The head of the 2 ← 0 band of ⁷Li²⁰⁶Pb

For the ⁴Σ⁻ state of ⁷Li²⁰⁶Pb, with electron spin ignored, let ρ = r/(2.642 Å) > 0 be the scaled bond length and z = 1 − 1/ρ. At rotational quantum number J, in cm⁻¹,

H_J = 0.3559(−d²/dρ² + J(J + 1)/ρ²) + V, V = 82700z² − 54000z³ − 58000z⁴ − 48000z⁵ + 550000z⁶.

The constant B = 0.3559 belongs to the reduced mass 6.7849 u. V was fitted to CCSD(T)/def2-TZVPP energies from 2.23 to 3.41 Å (rms error 1 cm⁻¹ about its unrounded minimum) and made to keep a single well outside that range; the rounded numbers define H_J.

Its eigenvalues are E(v, J), v = 0, 1, …. The R branch has lines R(J) = E(2, J + 1) − E(0, J). Find a J at which they stop rising and turn back, and prove it. All claims are about this model, not about experiment.

Bounds, including derived ones, are rounded outwards (lower ones down, upper ones up). Widths come from the rounded bounds, not all of which are printed.

An uncertified grid solution has rotational constants B₀ = 0.354063 and B₂ = 0.346711. With m = J + 1 the lines are then near 671.89 + 0.700774m − 0.007352m², highest at J ≈ 46.7. The centrifugal term −4Dm³, with D = 0.3559²/82700 = 1.53×10⁻⁶, moves this to 44.1, and the grid's own lines peak at J = 44. A proof needs opposite signs for

R(44) − R(43) = E(2, 45) − E(2, 44) − E(0, 44) + E(0, 43),
R(45) − R(44) = E(2, 46) − E(2, 45) − E(0, 45) + E(0, 44).

Upper bounds alone decide neither. Sharp lower bounds up to v = 2 need a rough one on v = 3. Sturm's theorem gives V ≥ 62200(z + 0.001)² − 1 on z < 1. This Kratzer potential has the exact levels 62200·1.001²·(1 − g/n²) − 1, with g = 62200/0.3559 = 174768.193 and n = v + ½ + √(g + (J + ½)²). Hence E(3, 43) ≥ 1680.7 (n = 423.809937), E(3, 44) ≥ 1710.6 (n = 423.914609), E(3, 45) ≥ 1741.2 (n = 424.021632) and E(3, 46) ≥ 1772.5 (n = 424.131006).

At J = 45, the 3 functions ρ^(475.7 + k) exp(−467ρ), k = 0, 1, 2, have Ritz values θ = 897.376, 1228.162, 1554.243, rounded up. The residuals (H − θᵢ)φᵢ of the Ritz vectors have the Gram matrix

G ≈ [20.950, −6.2806, 3.3356; −6.2806, 86.943, −27.793; 3.3356, −27.793, 206.07].

The distances to 1741.2 are d = 843.82, 513.04, 186.96. Lehmann's lower bounds are the eigenvalues of the matrix form of Temple's formula,

θᵢδᵢⱼ − Gᵢⱼ/√(dᵢdⱼ) ≈ [897.351, 0.010, −0.008; 0.010, 1227.992, 0.090; −0.008, 0.090, 1553.140],

namely E(0, 45) ≥ 897.351, E(1, 45) ≥ 1227.992 and E(2, 45) ≥ 1553.140.

The table's first two rows take their upper bounds from ρ^475.7 to ρ^477.7, times exp(−467ρ), and each later row adds one power at either end. Widths of enclosures are relative to 2B = 0.7118, the spacing of lines near the band's origin. Bounds that are not printed are kept to 7 decimals. Lehmann's times leave out optimizing the Kratzer potential and the exponents.

lower bounds | width of E(0, 45) | width of E(2, 45) | R(44) − R(43) | R(45) − R(44) | time
Kratzer | 3170% | 14000% | [−123, 123] | [−123, 123] | 200 ms
Lehmann, 3 functions | 3.5% | 155% | [−1.2, 1.2] | [−1.2, 1.2] | 20 ms
Lehmann, 5 functions | 0.0017% | 149% | [−1.1, 1.1] | [−1.1, 1.1] | 30 ms
Lehmann, 7 functions | 2.8×10⁻⁵% | 0.12% | [0.0101, 0.0120] | [−0.0062, −0.0044] | 30 ms
Lehmann, 9 functions | 1.4×10⁻⁵% | 0.0086% | [0.01094, 0.01107] | [−0.00536, −0.00522] | 40 ms
Lehmann, 11 functions | 1.4×10⁻⁵% | 5.6×10⁻⁵% | [0.0110072, 0.0110082] | [−0.0052885, −0.0052874] | 50 ms

Both signs are first decided with 7 functions. The last row gives

J | E(0, J) | E(2, J + 1) | R(J)
43 | [835.4073920, 835.4073921] | [1523.3841765, 1523.3841769] | [687.9767844, 687.9767849]
44 | [866.0454176, 866.0454177] | [1554.0332098, 1554.0332102] | [687.9877921, 687.9877926]
45 | [897.3554282, 897.3554283] | [1585.3379324, 1585.3379329] | [687.9825041, 687.9825047]

So the R branch of ⁷Li²⁰⁶Pb turns back at J = 44, about 16.1 cm⁻¹ above the band's origin. The rigid estimate 46.7 is 3 lines too late, and the corrected one, 44.1, names the right line.

Gaps and ratios use the printed bounds unless stated. Intermediate decimals and uncertified values are each rounded from full precision.